The Jordan–Wigner solution of the transverse-field Ising model on a square

Each site has a spin ½ with Pauli matrices X, Y, Z, and a string is a product of these. Enclose the lowest eigenvalue E₀ of
  (a) H = −X₁X₂ − X₂X₃ − X₃X₄ − X₁X₄ − 2Z₁ − 2Z₂ − 2Z₃ − 2Z₄
  (b) H = −3X₁X₂ − 3X₂X₃ − 3X₃X₄ − 3X₁X₄ − Z₁ − Z₂ − Z₃ − Z₄

Bounds, including intermediate ones, are rounded outwards (lower ones down, upper ones up). Percentages come from the rounded numbers as printed.

(a) Let aⱼ = Z₁⋯Zⱼ₋₁Xⱼ and bⱼ = Z₁⋯Zⱼ₋₁Yⱼ, which all anticommute and square to 1. The parity Π = Z₁Z₂Z₃Z₄ commutes with H. Then X₁X₂ = ia₂b₁, X₂X₃ = ia₃b₂, X₃X₄ = ia₄b₃, X₁X₄ = −ia₁b₄Π, Z₁ = −ia₁b₁, Z₂ = −ia₂b₂, Z₃ = −ia₃b₃, Z₄ = −ia₄b₄. So H = Σ Mⱼₖ iaⱼbₖ in each sector. Rotating the a's and the b's separately makes M diagonal, so the levels are Σ ±ε over its singular values ε. The level −Σε has Π = sign det M, and each change of a sign flips Π.

For Π = 1, M = [[2, 0, 0, 1], [−1, 2, 0, 0], [0, −1, 2, 0], [0, 0, −1, 2]] and MMᵀ = [[5, −2, 0, 2], [−2, 5, −2, 0], [0, −2, 5, −2], [2, 0, −2, 5]], with characteristic polynomial x⁴ − 20x³ + 134x² − 340x + 289 = (x² − 10x + 17)². Its roots x = ε² give
  ε² = 5 − 2√2, so 1.473 < ε < 1.474, twice
  ε² = 5 + 2√2, so 2.797 < ε < 2.798, twice
As det M = 17, no mode need be excited. The lowest level is at least −1.474 − 1.474 − 2.798 − 2.798 = −8.544 and at most −8.540.

For Π = −1, M = [[2, 0, 0, −1], [−1, 2, 0, 0], [0, −1, 2, 0], [0, 0, −1, 2]] and MMᵀ = [[5, −2, 0, −2], [−2, 5, −2, 0], [0, −2, 5, −2], [−2, 0, −2, 5]], with characteristic polynomial x⁴ − 20x³ + 134x² − 340x + 225 = (x − 9)(x − 5)²(x − 1). Its roots x = ε² give
  ε² = 9, so ε = 3
  ε² = 5, so ε = √5, twice
  ε² = 1, so ε = 1
As det M = 15, the lowest mode must be excited. The lowest level is −√5 − √5 − 3 + 1 = −2 − 2√5 ≈ −6.4721.

So −8.544 ≤ E₀ ≤ −8.540, and the ground state has Π = 1. The term-by-term bound, −12, is 40% deeper than this lower bound.

(b) For Π = 1, M = [[1, 0, 0, 3], [−3, 1, 0, 0], [0, −3, 1, 0], [0, 0, −3, 1]] and MMᵀ = [[10, −3, 0, 3], [−3, 10, −3, 0], [0, −3, 10, −3], [3, 0, −3, 10]], with characteristic polynomial x⁴ − 40x³ + 564x² − 3280x + 6724 = (x² − 20x + 82)². Its roots x = ε² give
  ε² = 10 − 3√2, so 2.399 < ε < 2.4, twice
  ε² = 10 + 3√2, so 3.773 < ε < 3.774, twice
As det M = 82, no mode need be excited. The lowest level is at least −2.4 − 2.4 − 3.774 − 3.774 = −12.348 and at most −12.344.

For Π = −1, M = [[1, 0, 0, −3], [−3, 1, 0, 0], [0, −3, 1, 0], [0, 0, −3, 1]] and MMᵀ = [[10, −3, 0, −3], [−3, 10, −3, 0], [0, −3, 10, −3], [−3, 0, −3, 10]], with characteristic polynomial x⁴ − 40x³ + 564x² − 3280x + 6400 = (x − 16)(x − 10)²(x − 4). Its roots x = ε² give
  ε² = 16, so ε = 4
  ε² = 10, so ε = √10, twice
  ε² = 4, so ε = 2
As det M = −80, no mode need be excited. The lowest level is −2 − √10 − √10 − 4 = −6 − 2√10 ≈ −12.3246.

So −12.348 ≤ E₀ ≤ −12.344, and the ground state has Π = 1. The term-by-term bound, −16, is 30% deeper than this lower bound.